A quantum dot of five unit cubes in two layers

Layer 1:
· · A
B C D

Layer 2:
· · ·
E · ·

Layers are stacked along z, with x to the right and y up the page. Bound the lowest eigenvalue λ of the continuum −∇² in the union of A to E, with ψ = 0 on its surface. How much does λ rise when one cube is removed?

Bounds, including those on each rise, are rounded outwards (lower ones down, upper ones up). Gaps and rises come from the printed bounds.

Enlarging the dot lowers λ, so the enclosing 3×2×2 box gives λ ≥ π²(1/9 + 1/4 + 1/4) ≥ 6.031. The ball of the same volume 5, with a radius just under 1.0608, lies lower too (Faber–Krahn), so λ ≥ π²/1.0608² ≥ 8.770. Along a wall-to-wall chord of length ℓ, the kinetic energy is at least π²/ℓ² per unit probability. Summed over the axis-parallel chords through a point, 1/ℓ² is 1/9 + 1/4 + 1 = 49/36 in B and D; 1/9 + 1 + 1 = 19/9 in C; 1/4 + 1 + 1 = 9/4 in A and E. So λ ≥ 49π²/36 ≥ 13.43.

A plane section, which costs at least its own lowest level (certified separately), can replace two of the chords. Each cube then pays for its section and for the chord normal to it.

normal | sections and their lower bounds | a cheapest cube | λ ≥
x | AD, BE 12.33; C 19.73 | B: 12.33 + π²/9 | 13.42
y | BCDE 9.35; A 19.73 | D: 9.35 + π²/4 | 11.81
z | ABCD 9.35; E 19.73 | B: 9.35 + π²/4 | 11.81

The inscribed 3×1×1 box BCD gives λ ≤ 19π²/9 ≤ 20.84. A better trial state mixes the normalized ground states of three boxes, each extended by zero: u₁ on BCD (3×1×1, level 20.84), u₂ on AD (1×2×1, level 22.21) and u₃ on BE (1×1×2, level 22.21). Where they overlap, (∫uᵢuⱼ, ∫∇uᵢ·∇uⱼ) is (0.214, 2.89) for u₁u₂ and u₁u₃. These are rounded to the safe side, and ψ = 2u₁ + u₂ + u₃ has ∫ψ² ≥ 7.712 and ∫|∇ψ|² ≤ 150.9, so λ ≤ 19.57.

Hersch's method gives each shared face its own number p, and adds p∫ψ² over that face to the energy on one side and −p∫ψ² on the other, which changes nothing in total. Each cube then separates into intervals with these Robin coefficients at their ends (∞ at walls), and λ is at least the lowest cube's level. The table gives each interval's two coefficients and its ground state, with rounded constants and coordinates measured within the cube, and adds up the exact levels, each rounded down.

cube | x ends: ground state | y | z | level ≥
A | (∞, ∞): sin(πx) | (−1.4, ∞): sinh(1.14(1−y)) | (∞, ∞): sin(πz) | 9.86 − 1.31 + 9.86 = 18.41
B | (∞, 0.7): sin(1.92x) | (∞, ∞): sin(πy) | (∞, 1.4): sin(2.15z) | 3.68 + 9.86 + 4.61 = 18.15
C | (−0.7, −0.7): cosh(1.26x − 0.63) | (∞, ∞): sin(πy) | (∞, ∞): sin(πz) | −1.58 + 9.86 + 9.86 = 18.14
D | (0.7, ∞): sin(1.92(1−x)) | (∞, 1.4): sin(2.15y) | (∞, ∞): sin(πz) | 3.68 + 4.61 + 9.86 = 18.15
E | (∞, ∞): sin(πx) | (∞, ∞): sin(πy) | (−1.4, ∞): sinh(1.14(1−z)) | 9.86 + 9.86 − 1.31 = 18.41

Hence λ ≥ 18.14, set by C, which beats the planes' 13.42. Subdividing tightens this. Each row below uses the optimal p on its grid for the lower bound, and Rayleigh–Ritz with piecewise triquadratic functions for the upper one. Graded parts grow as 1:3:5 from both ends.

parts per side | numbers p | functions | lower | upper | gap/upper | time
1 | 4 | 9 | 18.21 | 19.31 | 5.7% | 7 ms
2 equal | 76 | 171 | 18.42 | 19.10 | 3.6% | 20 ms
4 equal | 784 | 1911 | 18.67 | 18.95 | 1.5% | 90 ms
4 graded | 784 | 1911 | 18.73 | 18.95 | 1.2% | 0.1 s
6 graded | 2844 | 7139 | 18.821 | 18.921 | 0.53% | 0.6 s

Removing a cube can only raise λ. The same method encloses the new level, here for three of the cubes, beside the (uncertified) probability that it held before. Rises are measured from [18.821, 18.921].

removed | probability | lower | upper | rise
A | 6.8% | 19.11 | 19.31 | 0.99% to 2.6%
B, which cuts off E | 28% | 19.33 | 19.54 | 2.1% to 3.9%
C, which cuts off AD | 31% | 22.20 | 22.24 | 17% to 19%